Proving the ground-state spin of an eight-site piece of the triangular lattice as a site energy varies

The sites, with one orbital each, lie on a triangular grid:

 1       2
   3   4   5
 6       7
       8

The nine nearest-neighbour bonds are 3–4–5, 7–8, 1–3, 2–4, 2–5, 3–6, 4–7 and 5–7. The Hamiltonian is H = −t Σ hᵢⱼ + U Σ nᵢ↑nᵢ↓, where hᵢⱼ = Σσ (c†ᵢσ cⱼσ + h.c.) hops along a bond. Here t = 1 and U = 8, so energies are in units of t.

Let H(λ) be this Hamiltonian with the energy of site 2 lowered by λ. E(S) is the finite model's lowest energy with four electrons and total spin S. Which spin is lowest at each point of 0.5 ≤ λ ≤ 2?

Lower bounds are rounded down, intervals where the spin is proved are rounded inwards, and those that contain a crossing outwards. Percentages come from the printed intervals.

Values on a grid prove nothing in between, but each E is a minimum of functions linear in λ, and so is concave. It therefore lies above the chord through any two lower bounds, between their points, and below the straight line ⟨H(λ)⟩ of any one trial state, whose slope is that state's occupation of the shifted sites, with a minus sign. The lower bounds below come from verified Cholesky factorizations (the numbers of multiplets are 336 for S = 0 and 378 for S = 1; 0.3 s in all), and the lines from the lowest state at each point, rounded upwards.

λ | E(0) ≥ | line above E(0) | E(1) ≥ | line above E(1) | other spins ≥
0.5 | −6.6407 | −6.3935 − 0.4942λ | −6.5511 | −6.235 − 0.632λ | −5.1748
1.2 | −7.0418 | −6.2554 − 0.6552λ | −7.0390 | −6.1307 − 0.7568λ | −5.5980
1.23 | −7.0616 | −6.2465 − 0.6625λ | −7.0617 | −6.125 − 0.7614λ | −5.6188
1.5 | −7.2493 | −6.1571 − 0.728λ | −7.2727 | −6.0721 − 0.8002λ | −5.8150
2 | −7.6406 | −5.979 − 0.8307λ | −7.6883 | −5.9695 − 0.8593λ | −6.2117

The lines above E(0) from λ = 0.5 and 1.2 meet at λ ≈ 0.8578, at a height of −6.8174. The nearest rival chord, under E(1), is at −6.8005 there and clears both ends too, so S = 0 on that whole interval. Between λ = 1.5 and 1.23, the chord under E(0) minus the line −6.0721 − 0.8002λ above E(1) goes from 0.0231 to −0.005254, which gives S = 1 from 1.5 down to 1.281. The points were chosen one at a time, each near the middle of a long stretch that was still open. Using every interval's chords and the lines from its two ends, they decide this much:

point added | proved | share of the range left open
0.5 and 2 | S = 0 on (0.5, 0.83); S = 1 on (1.76, 2) | 62%
1.5 | S = 0 on (0.5, 0.89); S = 1 on (1.38, 2) | 33%
1.2 | S = 0 on (0.5, 1.221); S = 1 on (1.246, 2) | 1.7%
1.23 | S = 0 on (0.5, 1.2265); S = 1 on (1.2312, 2) | 0.31%

The singlet and the triplet cross somewhere in 1.2265 ≤ λ ≤ 1.2312. At λ = 1.23 their lines' slopes are −0.6625 and −0.7614, so raising λ favours the triplet.